A sum of squares for a compass model on an infinite decorated chain of four sites per cell

Each site has a spin ½ with Pauli matrices X, Y, Z, and a string is a product of these. H is the sum of h over all shifts of the site numbers by multiples of 4. Enclose the ground-state energy per cell, e₀, for
  (a) h = −3Z₁Z₂ − 3X₂X₃ − X₃X₄ − 3Y₄Y₆ − Z₄Z₇
  (b) h = Y₁Y₂ + 4X₂X₃ + X₃X₄ + 4Z₄Z₆ + Y₄Y₇
  (c) h = −Y₁Y₂ − X₂X₃ − X₃X₄ − Z₄Z₆ − Y₄Y₇

Bounds are rounded outwards (lower ones down, upper ones up). Unless stated otherwise, percentages come from the rounded numbers as printed.

(a) Giving each term its own lowest eigenvalue, e₀ ≥ −11. The aim is to write the energy as a constant plus squares A†A, whose means cannot be negative. H is unchanged by shifts. Average the ground state over them, and write ≃ between operators that then have equal means. In A†A, two strings with real coefficients leave a cross term only if they commute, and a relative factor i reverses that. Take
  A₁ = 2 − 6Z₄Z₇ + 2iZ₅Y₆X₇ + 4iX₃Y₄Z₇ − 3iX₄Y₆Z₇
    A₁†A₁ = 69 − 24Z₄Z₇ + 24Z₄Z₅Y₆Y₇ − 48X₃X₄ − 36Y₄Y₆
  A₂ = 6X₆ − 4X₇ − 3iY₄Z₆ + 4iZ₅Y₆ − iZ₄Y₇
    A₂†A₂ = 78 − 48X₆X₇ − 36Y₄Y₆ − 48Z₅Z₆ − 8Z₄Z₇ − 8Z₄Z₅Y₆Y₇ ≃ 78 − 48X₂X₃ − 36Y₄Y₆ − 48Z₁Z₂ − 8Z₄Z₇ − 8Z₄Z₅Y₆Y₇
Let W = A₁†A₁ + 3A₂†A₂, and compare it with the energy term by term:
operator | coefficient in W | in 48h
Z₁Z₂ | 3·(−48) = −144 | −144
X₂X₃ | 3·(−48) = −144 | −144
X₃X₄ | −48 | −48
Y₄Y₆ | −36 + 3·(−36) = −144 | −144
Z₄Z₇ | −24 + 3·(−8) = −48 | −48
Z₄Z₅Y₆Y₇ | 24 + 3·(−8) = 0 | 0
1 | 69 + 3·78 = 303 | 0
So 48h ≃ W − 303. As ⟨W⟩ ≥ 0, e₀ ≥ −101/16 = −6.3125.

For an upper bound, take these blocks side by side (unnormalized, with Z = 1 on ↑), repeated every four sites:
  |↑⟩ on site 1, with ⟨Z₁⟩ = 1
  6|↑↑↑⟩ − 4|↑↑↓⟩ − 3|↑↓↑⟩ + 4|↑↓↓⟩ − 5|↓↑↑⟩ + 7|↓↑↓⟩ + |↓↓↑⟩ − |↓↓↓⟩ on sites 4, 6 and 7, with ⟨X₄⟩ = −130/153, ⟨Z₆⟩ = 11/17, ⟨X₇⟩ = −16/17, ⟨Y₄Y₆⟩ = 22/51, ⟨Z₄Z₇⟩ = 37/153, ⟨X₆X₇⟩ = 32/51
A term's mean is the product of its parts' means in the blocks. This gives ⟨h⟩ = −3·(11/17) − 3·(32/51) − (−16/17)·(−130/153) − 3·(22/51) − 37/153 = −1780/289 ≤ −6.1591.

Hence −6.3125 ≤ e₀ ≤ −6.1591, a gap of 2.5% of the trial energy's depth below the spectrum's mean (at 0). A ring of 12 sites gives −6.221 (uncertified). Of the unrounded lower bound's slack in that ring, in shares rounded to add up, the squares in turn hold 69%, 31%.

(b) Term by term, e₀ ≥ −11. Average as before. Take
  A₁ = Y₅Z₆X₇ − 2Y₄X₆Z₇ + 2X₃Z₄Y₇
    A₁² = 9 − 4Y₄Y₅Y₆Y₇ − 8X₃X₄X₆X₇
  A₂ = 6 + X₃X₄ + 4Z₄Z₆ + Y₄Y₇ + Y₅Y₆ + 4X₆X₇
    A₂² = 71 + 12X₃X₄ + 48Z₄Z₆ + 12Y₄Y₇ + 12Y₅Y₆ + 48X₆X₇ + 2X₃X₄Y₅Y₆ + 8X₃X₄X₆X₇ + 2Y₄Y₅Y₆Y₇ ≃ 71 + 12X₃X₄ + 48Z₄Z₆ + 12Y₄Y₇ + 12Y₁Y₂ + 48X₂X₃ + 2X₃X₄Y₅Y₆ + 8X₃X₄X₆X₇ + 2Y₄Y₅Y₆Y₇
  A₃ = Z₄Y₅X₆ + 2X₃Y₄Z₆ − 2Z₄Y₆X₇
    A₃² = 9 − 4X₃X₄Y₅Y₆ − 8X₃X₄X₆X₇
Let W = A₁² + 2A₂² + A₃²:
operator | in W | in 24h
Y₁Y₂ | 2·12 = 24 | 24
X₂X₃ | 2·48 = 96 | 96
X₃X₄ | 2·12 = 24 | 24
Z₄Z₆ | 2·48 = 96 | 96
Y₄Y₇ | 2·12 = 24 | 24
Y₄Y₅Y₆Y₇ | −4 + 2·2 = 0 | 0
X₃X₄X₆X₇ | −8 + 2·8 − 8 = 0 | 0
X₃X₄Y₅Y₆ | 2·2 − 4 = 0 | 0
1 | 9 + 2·71 + 9 = 160 | 0
So 24h ≃ W − 160. Thus e₀ ≥ −20/3 ≥ −6.6667.

For an upper bound, start from the uniform mixture with X₂X₃ = X₃X₄ = −1, repeated every four sites. With c = cos θ and s = sin θ, U = exp(iθG/2) has U†PU = cP + i·sPG if P anticommutes with G. Apply U, with all its repeats, in turn for
  G = Z₄Y₆X₇, c₁ = 4/5, s₁ = 3/5
  G = Y₁Z₂X₃, c₂ = 24/25, s₂ = −7/25
Only products of the fixed strings have nonzero means in the starting state, so ⟨Y₁Y₂⟩ = c₁s₂ = −28/125, ⟨X₂X₃⟩ = −c₁c₂ = −96/125, ⟨X₃X₄⟩ = −c₁ = −4/5, ⟨Z₄Z₆⟩ = −s₁ = −3/5, ⟨Y₄Y₇⟩ = 0. This gives ⟨h⟩ = −28/125 + 4·(−96/125) − 4/5 + 4·(−3/5) = −6.496.

Hence −6.6667 ≤ e₀ ≤ −6.496, a gap of 2.6% of the trial energy's depth below the spectrum's mean (at 0). A ring of 12 sites gives −6.578. The squares hold 41%, 35%, 24%.

(c) Term by term, e₀ ≥ −5. Average as before. Take
  A₁ = 5 − 10Y₄Y₇ − iY₅Z₆X₇ − 6iX₃Z₄Y₇ + 3iX₄Z₆Y₇
    A₁†A₁ = 171 − 100Y₄Y₇ + 20Y₄Y₅Z₆Z₇ − 120X₃X₄ − 60Z₄Z₆
  A₂ = 6 − 2Z₄Z₆ − 4Y₅Y₆ − 4X₆X₇ + iY₄X₆Z₇
    A₂†A₂ = 73 − 24Z₄Z₆ − 48Y₅Y₆ − 48X₆X₇ − 8Y₄Y₅Z₆Z₇ − 8Y₄Y₇ ≃ 73 − 24Z₄Z₆ − 48Y₁Y₂ − 48X₂X₃ − 8Y₄Y₅Z₆Z₇ − 8Y₄Y₇
Let W = 2A₁†A₁ + 5A₂†A₂:
operator | in W | in 240h
Y₁Y₂ | 5·(−48) = −240 | −240
X₂X₃ | 5·(−48) = −240 | −240
X₃X₄ | 2·(−120) = −240 | −240
Z₄Z₆ | 2·(−60) + 5·(−24) = −240 | −240
Y₄Y₇ | 2·(−100) + 5·(−8) = −240 | −240
Y₄Y₅Z₆Z₇ | 2·20 + 5·(−8) = 0 | 0
1 | 2·171 + 5·73 = 707 | 0
So 240h ≃ W − 707. Thus e₀ ≥ −707/240 ≥ −2.9459.

For an upper bound, take these blocks side by side, repeated every four sites:
  |↑⟩ − i|↓⟩ on site 1, with ⟨Y₁⟩ = −1
  (5 − i)|↑↑↑⟩ + 7|↑↑↓⟩ + (2 − 2i)|↑↓↑⟩ + (3 − 4i)|↑↓↓⟩ + 5|↓↑↑⟩ + 3|↓↑↓⟩ + (4 − 6i)|↓↓↑⟩ + (3 − 4i)|↓↓↓⟩ on sites 4, 6 and 7, with ⟨X₄⟩ = 182/219, ⟨Y₆⟩ = −52/73, ⟨X₇⟩ = 200/219, ⟨Y₄Y₇⟩ = 28/73, ⟨Z₄Z₆⟩ = 85/219, ⟨X₆X₇⟩ = 40/73
This gives ⟨h⟩ = −(−1)·(−52/73) − 40/73 − (200/219)·(182/219) − 85/219 − 28/73 ≤ −2.7909.

Hence −2.9459 ≤ e₀ ≤ −2.7909, a gap of 5.6% of the trial energy's depth below the spectrum's mean (at 0). A ring of 12 sites gives −2.840. The squares hold 92%, 8%.